Replacing the long-range repulsion in an acyclic C₁₂H₁₄ non-Kekulé diradical by a short-range lower bound

The molecule is C₁₂H₁₄, with the SMILES [CH2]C(=C)C=CC(=C)C(=C)C([CH2])=C. Its 12 carbons, numbered in that order, have one π orbital each, and the 11 bonds are 1–2–3, 4–5–6–7, 8–9, 10–11, 2–4, 6–8, 8–10 and 10–12. The Hamiltonian is H = −t Σ hᵢⱼ + U Σ nᵢ↑nᵢ↓ + Σ Vᵢⱼ(nᵢ − 1)(nⱼ − 1), where hᵢⱼ = Σσ (c†ᵢσ cⱼσ + h.c.) hops along a bond. Here t = 2.4 eV and U = 11.26 eV. The geometry is idealized as flat, with bonds of 1.4 Å and 120° angles; 1–2–4–5, 2–4–5–6, 4–5–6–8, 5–6–8–10 and 6–8–10–11 are trans. The last sum has each pair of atoms once. At r Å apart, Vᵢⱼ is Ohno's form U/√(1 + (Ur/14.4)²) rounded to 0.01 eV, which at the shortest distances gives 7.59 eV at 1.40 Å, 5.25 eV at 2.425 Å and 4.68 eV at 2.80 Å.

E₀ is the lowest energy of this finite Pariser–Parr–Pople model with 12 π electrons. How much of the repulsion can a short-range model keep, while staying below it as an operator?

Bounds are rounded outwards (lower ones down, upper ones up), and the uniform repulsion W is rounded down. Errors come from the printed numbers.

Up to one-body terms the repulsion is ½Σᵢⱼ Vᵢⱼnᵢnⱼ, with Vᵢᵢ = U. Some of its rows are:
atom 1: 11.26, 7.59, 5.25, 5.25, 3.67, 2.87, 2.77, 2.31, 2.20, 1.95, 1.67, 1.92
atom 2: 7.59, 11.26, 7.59, 7.59, 5.25, 3.67, 3.28, 2.87, 2.77, 2.31, 1.95, 2.20
atom 3: 5.25, 7.59, 11.26, 5.25, 4.68, 3.28, 2.77, 2.77, 2.87, 2.20, 1.92, 2.02
atom 4: 5.25, 7.59, 5.25, 11.26, 7.59, 5.25, 4.68, 3.67, 3.28, 2.87, 2.31, 2.77
atom 5: 3.67, 5.25, 4.68, 7.59, 11.26, 7.59, 5.25, 5.25, 4.68, 3.67, 2.87, 3.28
atom 6: 2.87, 3.67, 3.28, 5.25, 7.59, 11.26, 7.59, 7.59, 5.25, 5.25, 3.67, 4.68

Put xᵢ = nᵢ − 1, so that Σxᵢ = 0; all eigenvalues below are on such neutral vectors. If V − W is positive semidefinite on them, dropping ½x·(V − W)x can only lower the energy. This is Onsager's argument, and it leaves the repulsion W and a one-body potential. The simpler model's ground state, tried in the full H, also gives an upper bound. A uniform on-site W can be as large as V's least eigenvalue, 1.748 eV, whose charge pattern is (0.03, −0.13, 0.07, 0.18, −0.30, 0.52, −0.18, −0.56, 0.22, 0.40, −0.14, −0.11). With W = 1.74 eV, the dropped term's mean in H's numerical ground state is spread over V's eigenvectors as follows.

eigenvalue v | ⟨x²⟩ along it | ½(v − 1.74)⟨x²⟩
1.748 | 0.6668 | 0.003
2.095 | 0.6395 | 0.114
2.469 | 0.5600 | 0.204
3.717 | 0.5010 | 0.495
4.336 | 0.4827 | 0.627
5.151 | 0.2441 | 0.416
5.945 | 0.2492 | 0.524
6.637 | 0.1606 | 0.393
9.170 | 0.1734 | 0.644
12.224 | 0.0722 | 0.378
22.774 | 0.0289 | 0.304

A small semidefinite program then chooses, for each of three ranges, a W that is positive semidefinite on neutral vectors and makes that mean nearly least, and V − W ⪰ 0 is checked exactly after rounding. The longest-ranged W is not shown. The table has each entry where some W isn't 0.

atom or pair | V | W on-site | W up to one bond
1 | 11.26 | 6.02 | 4.72
2 | 11.26 | 0.42 | 4.65
3 | 11.26 | 5.29 | 5.98
4 | 11.26 | 2.67 | 4.26
5 | 11.26 | 1.28 | 3.68
6 | 11.26 | 1.22 | 3.87
7 | 11.26 | 3.47 | 5.17
8 | 11.26 | 0.76 | 3.56
9 | 11.26 | 4.63 | 4.82
10 | 11.26 | 0.87 | 4.62
11 | 11.26 | 3.99 | 5.84
12 | 11.26 | 4.54 | 3.91
1–2 | 7.59 | 0 | 1.49
2–3 | 7.59 | 0 | 1.85
2–4 | 7.59 | 0 | 1.46
4–5 | 7.59 | 0 | 1.03
5–6 | 7.59 | 0 | 1.27
6–7 | 7.59 | 0 | 1.34
6–8 | 7.59 | 0 | 1.06
8–9 | 7.59 | 0 | 0.90
8–10 | 7.59 | 0 | 1.24
10–11 | 7.59 | 0 | 1.94
10–12 | 7.59 | 0 | 1.40

Each interacting model's energy is certified by Barta's inequality in Lieb's cone of spin-reflection-positive states, in about 18 s. The best determinant found, which breaks spin symmetry with |n↑ − n↓| up to 0.71, gives −21.211 eV, which is 1.454 eV above the last row's upper bound. Errors are measured from that bound, as shares of this correlation energy.

W | largest eigenvalue of V − W | dropped term's mean in H's state | Σ⟨nᵢ↑nᵢ↓⟩ in the simpler model | E₀ ≥ | E₀ ≤ | lower bound's error
none (Hartree) | 22.77 | 7.389 | degenerate | −32.031 | – | 644%
uniform on-site | 21.03 | 4.102 | 2.38 | −27.573 | −21.630 | 338%
on-site | 20.01 | 2.637 | 2.12 | −25.712 | −22.152 | 210%
up to one bond | 15.47 | 1.256 | 2.02 | −24.047 | −22.513 | 95%
up to two bonds | 8.69 | 0.707 | 1.96 | −23.426 | −22.602 | 52%
all of V | 0.00 | 0.000 | 1.89 | −22.666 | −22.665 | –

Cutting V off in the fluctuations x, while keeping the one-body potential, isn't safe. Taking U alone or U and the bonds' Vᵢⱼ as W leaves least eigenvalues of −9.51 and −11.19 eV in V − W, and gives energies of about −13.104 and −25.158 eV, the first of which is above E₀.